Anisotropic three-photon Rabi model with a Stark term and a Kerr term: third level of a sector

A doublet (σz = ±1, σ₊ = σ₋† = |↑⟩⟨↓|) couples to an untruncated oscillator a. In units of a's quantum,
H = a†a + 0.1σz − 0.5σz a†a + 0.5a†²a² + 0.05(a³σ₊ + a†³σ₋) + 0.2(a†³σ₊ + a³σ₋).
Enclose the third-lowest eigenvalue E among the states that H connects to |0,↑⟩ (no quanta).

Bounds are rounded outwards (lower ones down, upper ones up). Gaps and percentage errors come from the printed numbers.

a³σ₋ annihilates |0,↑⟩, and a†³σ₋ and a†³σ₊ alternately generate |0,↑⟩, |3,↓⟩, |6,↑⟩, |9,↓⟩, |12,↑⟩, …. In this chain d(n) = ⟨n|H|n⟩ and β(n) = ⟨n−1|H|n⟩², counting sites from 0.
|6j,↑⟩: d(2j) = 6j + 0.1 − 0.5(6j) + 0.5(6j)(6j−1) = 18j² + 0.1, β(2j) = 0.04(6j)(6j−1)(6j−2).
|6j+3,↓⟩: d(2j+1) = (6j+3) − 0.1 + 0.5(6j+3) + 0.5(6j+3)(6j+2) = 18j² + 24j + 7.4, β(2j+1) = 0.0025(6j+3)(6j+2)(6j+1).
Thus d = 0.1, 7.4, 18.1, 49.4, 72.1, 127.4, 162.1, 241.4, … and β = 0, 0.015, 4.8, 1.26, 52.8, 6.825, 195.84, 19.95, ….

For any weight q > 0, a link can lower the energy by at most qψ(n)² + (β/q)ψ(n−1)², by a completed square. So H ≥ diag R, with R(n) = d(n) − q(n) − β(n+1)/q(n+1) and q(0) = 0. For the tail, q(2j) = 0.4(6j)(6j−1) and q(2j+1) = 0.4(6j+3)(6j+2) give
R(2j) = 18j² + 0.1 − 0.4(6j)(6j−1) − 0.00625(6j+1) = 3.6j² + 2.3625j + 0.09375,
R(2j+1) = 18j² + 24j + 7.4 − 0.4(6j+3)(6j+2) − 0.1(6j+4) = 3.6j² + 11.4j + 4.6.
Beyond site 5, R(n) ≥ R(6) = 39.58125 ≥ x = 18.489, so there the pivots of H − x, eliminated inwards by p(n) = d(n) − x − β(n+1)/p(n+1), are at least q(n). From q(6) = 122.4, rounding down:
p(5): 108.911 − 195.84/122.4 → 107.311
p(4): 53.611 − 6.825/107.311 → 53.547
p(3): 30.911 − 52.8/53.547 → 29.924
p(2): −0.389 − 1.26/29.924 → −0.432
p(1): −11.089 + 4.8/0.432 → 0.022
p(0): −18.389 − 0.015/0.022 → −19.071
With two negative pivots, Sylvester's law of inertia allows at most two levels below x, so E ≥ 18.489.

Cutting the chain after site 5 can only raise each level (Ritz). At x = 18.491, rounding up:
p(5): 108.909 → 108.909
p(4): 53.609 − 6.825/108.909 → 53.547
p(3): 30.909 − 52.8/53.547 → 29.923
p(2): −0.391 − 1.26/29.923 → −0.433
p(1): −11.091 + 4.8/0.433 → −0.005
p(0): −18.391 + 0.015/0.005 → −15.391
Three are negative, so E < 18.491.

Likewise, with more digits and enough sites to converge, for levels 1 to 4:
level | uncoupled | lower | upper
1 | 0.1 | 0.0978 | 0.0979
2 | 7.4 | 6.9697 | 6.9698
3 | 18.1 | 18.4907 | 18.4908
4 | 49.4 | 47.3062 | 47.3063
Levels 1 and 2 stay at least 6.87 apart.

Levels 2 to 4 have the mean spacing D ≈ 20.2. Each row is a separate certificate, whose pivots keep more digits than the worked ones.
last site kept | lower (pivots) | upper (chain cut there) | gap/D | time
2 | 18.489 | 18.532 | 0.0021 | 5 ms
3 | 18.4906 | 18.4921 | 7.4e-5 | 5 ms
4 | 18.4907179 | 18.4907200 | 1.0e-7 | 5 ms
5 | 18.490718373 | 18.490718397 | 1.2e-9 | 5 ms

The uncertified eigenvector's largest weights are 96.1% on |6,↑⟩ and 3.8% on |3,↓⟩, with ⟨a†a⟩ ≈ 5.89 and ⟨σz⟩ ≈ 0.922. Second-order perturbation theory about site 2 gives 18.1 + 4.8/10.7 − 1.26/31.3 ≈ 18.5083, which is too high by 0.087% of D.